Local energies of the spin-1 XXZ comb with a field along z

Each cell n ∈ ℤ has spins aₙ and bₙ of length 1 (ħ = 1), and

H = Σₙ [aˣₙaˣₙ₊₁ + aʸₙaʸₙ₊₁ − 0.5 (aᶻₙaᶻₙ₊₁ + aᶻₙ + bᶻₙ) + 2 (aˣₙbˣₙ + aʸₙbʸₙ) − aᶻₙbᶻₙ].

Bound the ground-state energy per cell, e, by Barta's inequality with Jastrow functions.

Bounds are rounded outwards (lower ones down, upper ones and ⟨H⟩ up). Gaps come from the printed bounds.

Turning a₁, b₂, a₃, b₄, … by π about z leaves no positive off-diagonal element. The ground state is then nonnegative, so for any ψ > 0, e is an average of the local energy Hψ/ψ per cell over configurations, and at least its minimum. For spins of length s and z component m, put ψ = φ Π √binomial(2s, s + m). A step from m to m ± 1 then contributes s ∓ m in place of a square root. A pattern lists the sites in the order a₁, b₁, a₂, … and repeats. In patterns, +, 0 and − are m = 1, 0 and −1.

For φ = 1 the local energy is −2.5 on ++, −3 on +0, −3.5 on +−, −2 on −0, −4 on ++−+, −4.25 on +0−+ and −4.5 on +−−+, and a search of all patterns finds nothing lower than −4.5.

For φ = Πₙ u^(bᶻₙ) v^((aᶻₙ)²) w^((bᶻₙ)²), lowering aᶻₙ and raising aᶻₙ₊₁ multiplies φ by v^(−2aᶻₙ + 2aᶻₙ₊₁ + 2); lowering aᶻₙ and raising bᶻₙ, by u v^(−2aᶻₙ + 1) w^(2bᶻₙ + 1) (with the values before the move).

pattern | local energy | at u = 15/14, v = 12/11, w = 13/12
++ | −2.5 | −2.5000
+0 | −1 − 2uv⁻¹w | −3.1280
+− | 0.5 − 4uv⁻¹w⁻¹ | −3.1264
0+ | −0.5 − 2u⁻¹vw⁻¹ − v² | −3.5698
00 | −u⁻¹vw − v² − uvw | −3.5593
+0−+ | 0.75 − 2(u⁻¹v⁻¹w⁻¹ + v⁻²) − uv⁻¹w | −3.57403
+−−+ | 1.5 − 2(u⁻¹v⁻¹w⁻¹ + v⁻² + uv⁻¹w⁻¹) | −3.5732

Each piece of the local energy depends on at most three consecutive spins, so a configuration is a path through overlapping words, and the lowest is a cycle. The table shows a few, including the lowest from a search of them all, the pattern +0−+, so e ≥ −3.5741.

A matrix-product state of bond dimension 32 gives e ≤ −3.284. Each row below optimizes one factor for every product of z components of its type, but for the conserved total, whose factor affects only ⟨H⟩ and is tuned for that. Distances count places in the order above. The factors printed above were simplified, so a row of the same type can do better. A gap is the distance to −3.284 as a fraction of |e| ≈ 3.284.

products | factors | e ≥ | gap | some lowest patterns | ⟨H⟩ in ψ | time without ⟨H⟩
one site | 3 | −3.566 | 8.6% | 0+, 00, +0−+ | −3.155 | 0.02 s
pairs, distance ≤ 1 | 5 | −3.452 | 5.1% | 0+, +000, +0−+ | −3.219 | 0.06 s
pairs, distance ≤ 2 | 7 | −3.385 | 3.1% | ++0−, +0−+0+, ++0−++−0 | −3.235 | 0.1 s
pairs, distance ≤ 3 | 9 | −3.354 | 2.1% | +−, 0+00, ++++−− | −3.248 | 0.4 s
degree ≤ 4, distance ≤ 1 | 11 | −3.445 | 4.9% | +−, 0+, ++−+ | −3.217 | 0.05 s
degree ≤ 4, distance ≤ 2 | 27 | −3.378 | 2.9% | ++0−, ++00−+, +0−+0+ | −3.236 | 0.8 s

So local energies and that state give −3.354 ≤ e ≤ −3.284. The lower bound comes from the optimized factors of the row “pairs, distance ≤ 3”, by a separate certificate that is not printed. For comparison, locally translation-invariant density matrices on six spins give e ≥ −3.335 (1 s), a gap of 0.051, which is 1.4 times narrower than the 0.070 of local energies. Altogether, with those density matrices, −3.335 ≤ e ≤ −3.284.